A ground-state mean from energy bounds: the XXZ model on an open chain of three sites

Each site has a spin ½ with Pauli matrices X, Y, Z, and a string is a product of these. Enclose ⟨O⟩ in any ground state, for
  (a) H = 2X₁X₂ + 2Y₁Y₂ + 4X₂X₃ + 4Y₂Y₃ + Z₁Z₂ + Z₂Z₃
    O = −Y₁Y₂ − Y₂Y₃
  (b) H = −2X₁X₂ − 2Y₁Y₂ − 2X₂X₃ − 2Y₂Y₃ + Z₁Z₂ + Z₂Z₃
    O = −Z₁Z₂ − Z₂Z₃
  (c) H = −4X₁X₂ − 4Y₁Y₂ − 4X₂X₃ − 4Y₂Y₃ + Z₁Z₂ + Z₂Z₃
    O = Y₂Y₃

Bounds are rounded outwards (lower ones down, upper ones up). Percentages come from the rounded numbers as printed.

(a) For an upper bound, take the state (unnormalized, with Z = 1 on ↑):
  6|↑↑↓⟩ − 7|↑↓↑⟩ − 2|↑↓↓⟩ + 3|↓↑↑⟩ + 5|↓↑↓⟩ − 4|↓↓↑⟩ on sites 1, 2 and 3, with ⟨X₁X₂⟩ = ⟨Y₁Y₂⟩ = −62/139, ⟨Z₁Z₂⟩ = −35/139, ⟨X₂X₃⟩ = ⟨Y₂Y₃⟩ = −124/139, ⟨Z₂Z₃⟩ = −113/139
This gives ⟨H⟩ = 2·(−62/139) + 2·(−62/139) + 4·(−124/139) + 4·(−124/139) − 35/139 − 113/139 = −1388/139 ≤ −9.9856.

If K = H + λO has ⟨K⟩ ≥ L in every state, then in a ground state λ⟨O⟩ is at least L minus the trial energy.

For λ = 2, K = 2X₁X₂ + 4X₂X₃ + 2Y₂Y₃ + Z₁Z₂ + Z₂Z₃. On any set of mutually anticommuting strings P, Σ⟨P⟩² ≤ 1, because the operator Σ⟨P⟩P has the mean Σ⟨P⟩² and squares to that same number. These inequalities can be added with weights. The weighted sets
  7 × {X₂X₃, Z₁Z₂}
  2 × {X₁X₂, Z₂Z₃}
  4 × {X₁X₂, Y₂Y₃}
add up to 6⟨X₁X₂⟩² + 7⟨X₂X₃⟩² + 4⟨Y₂Y₃⟩² + 7⟨Z₁Z₂⟩² + 2⟨Z₂Z₃⟩² ≤ 13. By Cauchy–Schwarz, with each squared coupling divided by its coefficient in that sum,
  ⟨K⟩² ≤ 13·(4/6 + 16/7 + 4/4 + 1/7 + 1/2) = 2509/42,
so ⟨O⟩ ≥ (−√(2509/42) + 9.9856)/2 ≥ 1.128.

For λ = −3, K = 2X₁X₂ + 5Y₁Y₂ + 4X₂X₃ + 7Y₂Y₃ + Z₁Z₂ + Z₂Z₃. The weighted sets
  8 × {Y₁Y₂, X₂X₃}
  2 × {Y₁Y₂, Z₂Z₃}
  7 × {X₁X₂, Y₂Y₃}
  4 × {Y₂Y₃, Z₁Z₂}
add up to 7⟨X₁X₂⟩² + 10⟨Y₁Y₂⟩² + 8⟨X₂X₃⟩² + 11⟨Y₂Y₃⟩² + 4⟨Z₁Z₂⟩² + 2⟨Z₂Z₃⟩² ≤ 21. By Cauchy–Schwarz,
  ⟨K⟩² ≤ 21·(4/7 + 25/10 + 16/8 + 49/11 + 1/4 + 1/2) = 9495/44,
so ⟨O⟩ ≤ (√(9495/44) − 9.9856)/3 ≤ 1.569.

Hence 1.128 ≤ ⟨O⟩ ≤ 1.569, which is 11% of [−2, 2]. Numerically (uncertified) ⟨O⟩ ≈ 1.333.

(b) For an upper bound, take the state:
  3|↑↑↓⟩ + 5|↑↓↑⟩ + 4|↑↓↓⟩ + 3|↓↑↑⟩ + 7|↓↑↓⟩ + 4|↓↓↑⟩ on sites 1, 2 and 3, with ⟨X₁X₂⟩ = ⟨Y₁Y₂⟩ = ⟨X₂X₃⟩ = ⟨Y₂Y₃⟩ = 43/62, ⟨Z₁Z₂⟩ = ⟨Z₂Z₃⟩ = −37/62
This gives ⟨H⟩ = −2·(43/62) − 2·(43/62) − 2·(43/62) − 2·(43/62) − 37/62 − 37/62 = −209/31 ≤ −6.7419.

For λ = 1, K = −2X₁X₂ − 2Y₁Y₂ − 2X₂X₃ − 2Y₂Y₃. The weighted sets
  1 × {Y₁Y₂, X₂X₃}
  1 × {X₁X₂, Y₂Y₃}
add up to ⟨X₁X₂⟩² + ⟨Y₁Y₂⟩² + ⟨X₂X₃⟩² + ⟨Y₂Y₃⟩² ≤ 2. By Cauchy–Schwarz,
  ⟨K⟩² ≤ 2·(4 + 4 + 4 + 4) = 32,
so ⟨O⟩ ≥ (−√32 + 6.7419) ≥ 1.085.

For λ = −4, K = −2X₁X₂ − 2Y₁Y₂ − 2X₂X₃ − 2Y₂Y₃ + 5Z₁Z₂ + 5Z₂Z₃. The weighted sets
  1 × {X₂X₃, Z₁Z₂}
  1 × {X₁X₂, Z₂Z₃}
  1 × {Y₁Y₂, Z₂Z₃}
  1 × {Y₂Y₃, Z₁Z₂}
add up to ⟨X₁X₂⟩² + ⟨Y₁Y₂⟩² + ⟨X₂X₃⟩² + ⟨Y₂Y₃⟩² + 2⟨Z₁Z₂⟩² + 2⟨Z₂Z₃⟩² ≤ 4. By Cauchy–Schwarz,
  ⟨K⟩² ≤ 4·(4 + 4 + 4 + 4 + 25/2 + 25/2) = 164,
so ⟨O⟩ ≤ (√164 − 6.7419)/4 ≤ 1.517.

Hence 1.085 ≤ ⟨O⟩ ≤ 1.517, which is 11% of [−2, 2]. Numerically ⟨O⟩ ≈ 1.174.

(c) For an upper bound, take the state:
  4|↑↑↓⟩ + 6|↑↓↑⟩ − 2|↑↓↓⟩ + 4|↓↑↑⟩ − 3|↓↑↓⟩ − 2|↓↓↑⟩ on sites 1, 2 and 3, with ⟨X₁X₂⟩ = ⟨Y₁Y₂⟩ = ⟨X₂X₃⟩ = ⟨Y₂Y₃⟩ = 12/17, ⟨Z₁Z₂⟩ = ⟨Z₂Z₃⟩ = −9/17
This gives ⟨H⟩ = −4·(12/17) − 4·(12/17) − 4·(12/17) − 4·(12/17) − 9/17 − 9/17 = −210/17 ≤ −12.3529.

For λ = 3, K = −4X₁X₂ − 4Y₁Y₂ − 4X₂X₃ − Y₂Y₃ + Z₁Z₂ + Z₂Z₃. The weighted sets
  7 × {Y₁Y₂, X₂X₃}
  2 × {X₂X₃, Z₁Z₂}
  3 × {X₁X₂, Z₂Z₃}
  3 × {X₁X₂, Y₂Y₃}
add up to 6⟨X₁X₂⟩² + 7⟨Y₁Y₂⟩² + 9⟨X₂X₃⟩² + 3⟨Y₂Y₃⟩² + 2⟨Z₁Z₂⟩² + 3⟨Z₂Z₃⟩² ≤ 15. By Cauchy–Schwarz,
  ⟨K⟩² ≤ 15·(16/6 + 16/7 + 16/9 + 1/3 + 1/2 + 1/3) = 4975/42,
so ⟨O⟩ ≥ (−√(4975/42) + 12.3529)/3 ≥ 0.489.

For λ = −4, K = −4X₁X₂ − 4Y₁Y₂ − 4X₂X₃ − 8Y₂Y₃ + Z₁Z₂ + Z₂Z₃. The weighted sets
  8 × {Y₁Y₂, X₂X₃}
  2 × {Y₁Y₂, Z₂Z₃}
  12 × {X₁X₂, Y₂Y₃}
  3 × {Y₂Y₃, Z₁Z₂}
add up to 12⟨X₁X₂⟩² + 10⟨Y₁Y₂⟩² + 8⟨X₂X₃⟩² + 15⟨Y₂Y₃⟩² + 3⟨Z₁Z₂⟩² + 2⟨Z₂Z₃⟩² ≤ 25. By Cauchy–Schwarz,
  ⟨K⟩² ≤ 25·(16/12 + 16/10 + 16/8 + 64/15 + 1/3 + 1/2) = 1505/6,
so ⟨O⟩ ≤ (√(1505/6) − 12.3529)/4 ≤ 0.872.

Hence 0.489 ≤ ⟨O⟩ ≤ 0.872, which is 19% of [−1, 1]. Numerically ⟨O⟩ ≈ 0.704.